Testing nine moments of two boson modes

The a are boson annihilation operators. Does any state have these means?
  (a) ⟨a₁³⟩ = −0.5, ⟨a₁⁴⟩ = −0.4, ⟨a₁a₂⟩ = −0.24, ⟨a₁²a₂⟩ = 0, ⟨a₁†a₁⟩ = 0.68, ⟨a₂†a₂⟩ = 1.08, ⟨a₁†a₁²⟩ = −0.16, ⟨a₂†a₁²⟩ = −0.28, ⟨a₁†²a₁²⟩ = 0.08
  (b) ⟨a₁³⟩ = −0.5, ⟨a₁⁴⟩ = 0.8, ⟨a₁a₂⟩ = 0.1, ⟨a₁²a₂⟩ = 0.3, ⟨a₁†a₁⟩ = 0.3, ⟨a₂†a₂⟩ = 0.75, ⟨a₁†a₁²⟩ = 0.3, ⟨a₂†a₁²⟩ = 0.9, ⟨a₁†²a₁²⟩ = 0.8
  (c) ⟨a₁³⟩ = 0.2, ⟨a₁⁴⟩ = 0.1, ⟨a₁a₂⟩ = −0.44, ⟨a₁²a₂⟩ = −0.2, ⟨a₁†a₁⟩ = 0.4, ⟨a₂†a₂⟩ = 0.2, ⟨a₁†a₁²⟩ = −0.1, ⟨a₂†a₁²⟩ = 0, ⟨a₁†²a₁²⟩ = 0.1
  (d) ⟨a₁³⟩ = −0.4, ⟨a₁⁴⟩ = 0.3, ⟨a₁a₂⟩ = 0.5, ⟨a₁²a₂⟩ = −0.1, ⟨a₁†a₁⟩ = 0.2, ⟨a₂†a₂⟩ = 1.4, ⟨a₁†a₁²⟩ = −0.3, ⟨a₂†a₁²⟩ = 0.8, ⟨a₁†²a₁²⟩ = 0.6

(a) For A = x₁·a₁ + x₂·a₂† + x₃·a₁†² + x₄·a₁² with real x, every state has ⟨A†A⟩ = xᵀMx ≥ 0. Here Mᵢⱼ is the real part of ⟨Oᵢ†Oⱼ⟩, for the operators O in A. The given means are real, so the adjoint of each operator has the same mean:
  M₁₁ = ⟨a₁†a₁⟩; M₁₂ = ⟨a₁a₂⟩; M₁₃ = ⟨a₁³⟩; M₁₄ = ⟨a₁†a₁²⟩
  M₂₂ = 1 + ⟨a₂†a₂⟩; M₂₃ = ⟨a₂†a₁²⟩; M₂₄ = ⟨a₁²a₂⟩
  M₃₃ = 2 + 4⟨a₁†a₁⟩ + ⟨a₁†²a₁²⟩; M₃₄ = ⟨a₁⁴⟩
  M₄₄ = ⟨a₁†²a₁²⟩
With the given numbers, M = [[0.68, −0.24, −0.5, −0.16], [−0.24, 2.08, −0.28, 0], [−0.5, −0.28, 4.8, −0.4], [−0.16, 0, −0.4, 0.08]]. No principal 2 × 2 minor is negative. Completing squares,
  50xᵀMx = 4(−2x₁ − 5x₃ + x₄)² + (1/18)(18x₁ − 12x₂ − 65x₃)² + (1/54)(72x₂ − 43x₃)² − (3482/27)x₃².

The squared forms are independent, so a negative coefficient makes xᵀMx negative for some x, and no state has these means. For example, A = 2a₁ + 6a₁² + a₁†² demands 2 + 8⟨a₁†a₁⟩ + 4⟨a₁³⟩ + 24⟨a₁†a₁²⟩ + 12⟨a₁⁴⟩ + 37⟨a₁†²a₁²⟩ ≥ 0, but 2 + 8·0.68 + 4·(−0.5) + 24·(−0.16) + 12·(−0.4) + 37·0.08 = −0.24.

(b) With the given numbers, M = [[0.3, 0.1, −0.5, 0.3], [0.1, 1.75, 0.9, 0.3], [−0.5, 0.9, 4, 0.8], [0.3, 0.3, 0.8, 0.8]]. Completing squares,
  20xᵀMx = (2/3)(3x₁ + x₂ − 5x₃ + 3x₄)² + (2/5)(2x₂ + 13x₃ + 5x₄)² + (1/7365)(491x₂ + 164x₃)² − (3888/491)x₃².

No state has these means: A = 5a₁ − 3a₁² + a₁†² demands 2 + 29⟨a₁†a₁⟩ + 10⟨a₁³⟩ − 30⟨a₁†a₁²⟩ − 6⟨a₁⁴⟩ + 10⟨a₁†²a₁²⟩ ≥ 0, but 2 + 29·0.3 + 10·(−0.5) − 30·0.3 − 6·0.8 + 10·0.8 = −0.1.

(c) With the given numbers, M = [[0.4, −0.44, 0.2, −0.1], [−0.44, 1.2, 0, −0.2], [0.2, 0, 3.7, 0.1], [−0.1, −0.2, 0.1, 0.1]]. Completing squares,
  50xᵀMx = (1/15)(−11x₁ + 30x₂ − 5x₄)² + (1/30)(−26x₁ + 15x₃ + 10x₄)² + (1/710)(46x₁ + 355x₃)² − (4821/355)x₁².

No state has these means: A = a₁ + a₂† + 2a₁² demands 1 + 2⟨a₁a₂⟩ + ⟨a₁†a₁⟩ + ⟨a₂†a₂⟩ + 4⟨a₁²a₂⟩ + 4⟨a₁†a₁²⟩ + 4⟨a₁†²a₁²⟩ ≥ 0, but 1 + 2·(−0.44) + 0.4 + 0.2 + 4·(−0.2) + 4·(−0.1) + 4·0.1 = −0.08.

(d) With the given numbers, M = [[0.2, 0.5, −0.4, −0.3], [0.5, 2.4, 0.8, −0.1], [−0.4, 0.8, 3.4, 0.3], [−0.3, −0.1, 0.3, 0.6]]. Completing squares,
  10xᵀMx = (1/2)(2x₁ + 5x₂ − 4x₃ − 3x₄)² + (1/6)(13x₂ − 6x₃ + 3x₄)² + (1/20)(31x₂ + 20x₃)² − (3883/60)x₂².

No state has these means: A = 4a₁ − a₂† + a₁² + a₁†² demands 3 − 8⟨a₁a₂⟩ + 20⟨a₁†a₁⟩ + ⟨a₂†a₂⟩ − 2⟨a₁²a₂⟩ − 2⟨a₂†a₁²⟩ + 8⟨a₁³⟩ + 8⟨a₁†a₁²⟩ + 2⟨a₁⁴⟩ + 2⟨a₁†²a₁²⟩ ≥ 0, but 3 − 8·0.5 + 20·0.2 + 1.4 − 2·(−0.1) − 2·0.8 + 8·(−0.4) + 8·(−0.3) + 2·0.3 + 2·0.6 = −0.8.